Ground state of 20 particles with the Yukawa repulsion exp(−r)/r on a hemisphere

20 identical classical particles lie on the part z ≥ 0 of the sphere ρ² + z² = 1 (ρ is the distance from the z axis). Each of the 190 pairs adds v = exp(−r)/r, with r the straight-line distance. Enclose the lowest energy E₀ over all configurations.

Bounds, including the cost of any other n, are rounded outwards (lower ones down, upper ones up). Gaps come from the printed bounds.

The tangent in r² at r = 1.45 gives v ≥ 0.35994 − 0.094256r² (rounded outwards). All points lie in a ball of squared radius 1, so Σ_pairs r² ≤ 400, and E₀ ≥ 30.6. A regular 20-gon at ρ = 1 has the distances 0.313, 0.618, 0.908, 1.176, 1.414, 1.618, 1.782, 1.902, 1.975, 2. Unrounded, they give v = 2.338, 0.8721, 0.4442, 0.2625, 0.1719, 0.1225, 0.09444, 0.07847, 0.07022, 0.06767, so E₀ ≤ 89.8.

The best of 600 numerical descents (point group C1), with its particles grouped by place on the meridian, and with distances and energies from the unrounded positions:
particles | ρ | z | azimuths φ (°) | nearest r | Σv within
1 | 0 | 1 | – | 0.814 | 0
7 | 0.744 | 0.668 | 12 64 115 166 218 269 321 | 0.646 | 8.6890
12 | 1 | 0 | 0 30 60 90 120 150 180 210 240 270 300 330 | 0.516 | 22.8243
Pairs between rows add 3.8011 (1 with 2), 2.0629 (1 with 3), 21.8639 (2 with 3). The total, verified and rounded up, gives E₀ ≤ 59.242.

Let K(x, x′) = Σ_m K_m(s, s′) cos m(φ − φ′), s being the place on the meridian. If each K_m is a positive semidefinite form in a few functions of s, then Σ_ij K, with i = j included, is a sum of squares. Subtracting it and sharing the one-body terms among the pairs gives E₀ ≥ 190 min [v − 2K(x, x′) + W(x) + W(x′)] with W = −K(x, x)/19. With functions adapted to the trial configuration above, a semidefinite program picks K at sampled positions, and the minimum is then bounded rigorously on small cells that cover all positions. Its dual, the relaxed optimum, is a pair distribution that no configuration need have. The table gives its (uncertified) particle count and mean z in zones cut midway between the rows above. Gaps are relative to 20a|v′(a)| = 35.0, with a = 0.517 the median nearest distance.
functions for m = 0, 1, … | relaxed optimum | lower bound | gap | seconds
4 2 1 1 | 0.02 at 0.98, 5.17 at 0.81, 14.81 at ≈0 | 46.1 | 38% | 5.9
5 3 2 2 1 1 | 0.51 at 0.96, 5.84 at 0.74, 13.65 at ≈0 | 54.68 | 13% | 5.4
6 5 4 3 3 2 2 1 1 | 1.14 at 0.98, 6.77 at 0.66, 12.09 at ≈0 | 58.659 | 1.7% | 6.9
8 7 6 5 5 4 4 3 3 2 2 1 1 | 1.3 at 0.98, 6.94 at 0.65, 11.76 at ≈0 | 59.217 | 0.071% | 12
11 9 9 8 7 7 6 6 5 5 4 4 3 3 2 1 1 | 1.14 at 0.99, 6.97 at 0.66, 11.89 at ≈0 | 59.227 | 0.043% | 17

A harmonic costs nothing on a thin ring where its own sum vanishes. On the trial's largest row, the unrounded angles give Σ_ij cos m(φ − φ′) = 0, 4×10⁻⁷, 2×10⁻⁹, 0, 0.001, 0, 0.002, 0, 1×10⁻⁸, 9×10⁻⁶, 0, 143.99, 0, 2×10⁻⁵ for m = 1 to 14. Most of the best kernel's gap of 0.015 is lost in passing from sampled positions to whole cells.

The number n of particles with z > cos(9π/64) ≈ 0.904 is 1 in the trial and 1.14 in the best kernel's relaxed optimum. Once n is fixed, pairs with two, one or no particles there can have separate minima. For n = 1 a new kernel gives 19 × 0.309084 + 171 × 0.312028 ≥ 59.229. One more kernel is made for n = 0 and one for n = 2 to 20 together (58 s in all), and each n takes the best bound from any kernel, the earlier ones included:
n | E, at least
0 | 59.430
1 | 59.229
2 | 59.243
3 | 59.343
4 to 20 | 59.440
Every ground state thus has n = 1, and any other n costs at least 0.001 more. In all, 59.229 ≤ E₀ ≤ 59.242, a gap of 0.037% against the tangent's 82%.